20 spin-polarized electrons on Haldane's sphere at 2l = 25 with softened Coulomb repulsion in the n = 2 level

N = 20 spin-polarized electrons share the 26 orbitals of one Landau level on a sphere, a finite shell with l = 25/2. That is the value 2l = (5/4) N of the conjugate Laughlin ν = 4/5 state. With n_m the number of pairs of angular momentum 2l − m (m odd), and Haldane's pseudopotentials V_m as coefficients,
H = 0.2956 n₁ + 0.2663 n₃ + 0.2417 n₅ + 0.221 n₇ + 0.2048 n₉ + 0.1925 n₁₁ + 0.1832 n₁₃ + 0.1761 n₁₅ + 0.1708 n₁₇ + 0.1669 n₁₉ + 0.1642 n₂₁ + 0.1625 n₂₃ + 0.1618 n₂₅.
These are the rounded values for 1/√(r² + 4) (in units of e²/εℓ) in the n = 2 Landau level, with r the chord in magnetic lengths ℓ and radius √(21/2). There is no neutralizing background. Bound the ground-state energy E.

Bounds are rounded outwards (lower ones down, upper ones up), and the certificate's constant down. Gaps come from the printed numbers, and the shares of the excess are rounded to sum to 100%.

The 13 numbers n_m ≥ 0 sum to 190. Spread evenly over the pair states they give 42.5010, the mean energy of all 230,230 states. The occupations 11111000011111111111111100 of the L_z orbitals give E ≤ 42.3260. An unrestricted determinant (0.3 s) gives E ≤ 42.2996. The best vector in 5,444 occupation states (2 s) gives E ≤ 42.2763. Gaps to the best upper bound are given as shares of the 0.2247 gained below that mean.

Minimizing ⟨H⟩ over mean n_m, under conditions that every state obeys, bounds E from below. The rank-k density multipole has the square G_k = 20 + 2 Σ R_k(m) n_m ≥ 0, where the 6j symbol in R_k(m) = 26(−1)^m{25/2 25/2 25−m; 25/2 25/2 k} makes it a polynomial in x = (25 − m)(26 − m)/337.5 − 1: R₁ = x, R₂ = (675 x² + 2 x − 225)/448. The six holes form h_m = n_m − (7/13) w_m ≥ 0 pairs in a channel of w_m states, so n₁ ≥ 343/13, n₃ ≥ 315/13, n₅ ≥ 287/13 and so on.
With G₁ alone, the minimum 41.0110 has n₇ = 907/7 and n₉ = 423/7, where R₁ ≈ 0.013, −0.194 and G₁ = 0. Dually, with rounded multipliers, every V_m ≥ 0.2199 + 0.0781 R₁, and Σ R_k n_m ≥ −10, so E ≥ 190·0.2199 − 10·0.0781 ≥ 41.0000.
With G₁ and G₂ alone, the minimum 42.1866 has n₁ ≈ 47.26, n₉ ≈ 119.09 and n₂₅ ≈ 23.65, where R₂ ≈ 0.413, −0.446, 1.000 and G₁ = G₂ = 0. Dually, again with rounded multipliers, every V_m ≥ 0.2270 + 0.0802 R₁ + 0.0150 R₂, so E ≥ 190·0.2270 − 10·0.0952 ≥ 42.1780.
With G₁, …, G₅ alone, the minimum 42.2302 has n₁ ≈ 43.86, n₇ ≈ 55.69, n₉ ≈ 44.38 and n₁₇ ≈ 46.07, where R₅ ≈ −0.438, 0.053, −0.297, 0.421 and G₁ = G₂ = G₅ = 0.
With G₁, …, G₆ alone, the minimum 42.2563 has n₁ ≈ 41.44, n₅ ≈ 20.90, n₇ ≈ 48.47, n₁₃ ≈ 54.91, n₁₅ ≈ 17.90 and n₂₅ ≈ 6.39, where R₆ ≈ −0.461, 0.068, −0.315, 0.308, −0.018, 1.000 and G₁ = G₂ = G₄ = G₅ = G₆ = 0.
Each row gives the bound, and the multipole that its minimum violates most, both from unrounded n_m.
conditions | E ≥ | gap | worst multipole | time
G_k, k ≤ 1 | 41.0110 | 563% | G₂ = −164 | <1 ms
G_k, k ≤ 2 | 42.1866 | 40% | G₅ = −139 | <1 ms
G_k, k ≤ 3 | 42.1866 | 40% | G₅ = −139 | <1 ms
G_k, k ≤ 4 | 42.1866 | 40% | G₅ = −139 | 1 ms
G_k, k ≤ 5 | 42.2302 | 21% | G₆ = −101 | 2 ms
G_k, k ≤ 6 | 42.2563 | 8.9% | G₇ = −85 | 2 ms
G_k, k ≤ 8 | 42.2612 | 6.7% | G₉ = −36 | 3 ms
G_k, k ≤ 10 | 42.2620 | 6.4% | G₁₁ = −36 | 4 ms
G_k, k ≤ 12 | 42.2627 | 6.1% | G₁₅ = −16 | 5 ms
G_k, k ≤ 16 | 42.2630 | 5.9% | G₂₃ = −1.6 | 8 ms
G_k, k ≤ 20 | 42.2630 | 5.9% | G₂₃ = −1.6 | 10 ms
G_k, k ≤ 25 | 42.2632 | 5.8% | all ≥ 0 | 20 ms
all G_k, holes | 42.2670 | 4.1% | all ≥ 0 | 20 ms
Onsager's choice, subtracting the potential's own multipole expansion, gives 42.2504 (gap 12%).

A rounded certificate for the full linear program subtracts
0.040152 G₁ + 0.00746 G₂ + 0.000367 G₅ + 0.000126 G₉ + 0.000032 G₁₈ + 0.00072 h₃ + 0.00058 h₅ + 0.000004 h₁₃ + 0.000026 h₁₅ + 0.000131 h₂₁ + 0.000552 h₂₃ + 0.000754 h₂₅
from H, leaving the constant −0.9296144 and pair energies ≥ 0.2273504. So E ≥ 190·0.2273504 − 0.9296144 ≥ 42.2669. The best trial state's excess of 0.0094 over that sits, by unrounded values, in G₂ (40%), G₅ (21%), h₅ (18%), G₉ (9%), h₂₃ (4%) and h₃ (3%), with the other 5% in smaller terms. The unrounded certificate, which isn't printed, proves the stronger 42.2670.

For cubic O, O†O + OO† has no three-body part, so it constrains the n_m too. Its positivity for O = a†a†a† (T1: 33 blocks up to 4×4, 70 ms) leaves the bound as it is. Adding O = a†a†a (T2: 37 blocks up to 13×13, 0.2 s) gives 42.2722 (gap 1.8%). In all, 42.2722 ≤ E ≤ 42.2763, with the lower bound from the run with T2, whose own certificate isn't printed.

The mean n_m for m ≤ 19 at each optimum, and the structure factor from all the unrounded n_m (uncertified):
m | x | spread evenly | linear program | + T1, T2 | best trial
1 | 0.78 | 28.65 | 27.86 | 27.86 | 26.40
3 | 0.50 | 26.31 | 24.23 | 24.23 | 24.65
5 | 0.24 | 23.97 | 22.08 | 22.08 | 25.03
7 | 0.01 | 21.63 | 20.49 | 23.67 | 23.97
9 | −0.19 | 19.29 | 27.79 | 21.10 | 20.54
11 | −0.38 | 16.95 | 16.14 | 18.13 | 16.86
13 | −0.54 | 14.62 | 13.46 | 15.15 | 13.90
15 | −0.67 | 12.28 | 11.31 | 12.44 | 11.58
17 | −0.79 | 9.94 | 10.37 | 9.78 | 9.62
19 | −0.88 | 7.60 | 8.21 | 7.33 | 7.74
G_k/20 for k = 1, …, 12, linear program: 0, 0, 0.55, 0.50, 0, 0.01, 0.61, 0.27, 0, 0.32, 0.49, 0.34.
+ T1, T2: 0.00, 0.02, 0.57, 0.36, 0.14, 0.15, 0.28, 0.33, 0.27, 0.24, 0.26, 0.31.
Best trial: 0.00, 0.03, 0.17, 0.62, 0.26, 0.23, 0.27, 0.32, 0.31, 0.31, 0.30, 0.30.

Adding ⟨H⟩ ≤ 42.2763 and extremizing each quantity proves that every ground state has 26.38 ≤ ⟨n₁⟩ ≤ 28.34, 24.23 ≤ ⟨n₃⟩ ≤ 27.71, 2.16 ≤ ⟨G₄⟩ ≤ 15.80 and G₁ ≤ 0.103. As L(L + 1) = 168.75 G₁, its angular momentum is L ≤ 3, out of a possible 60.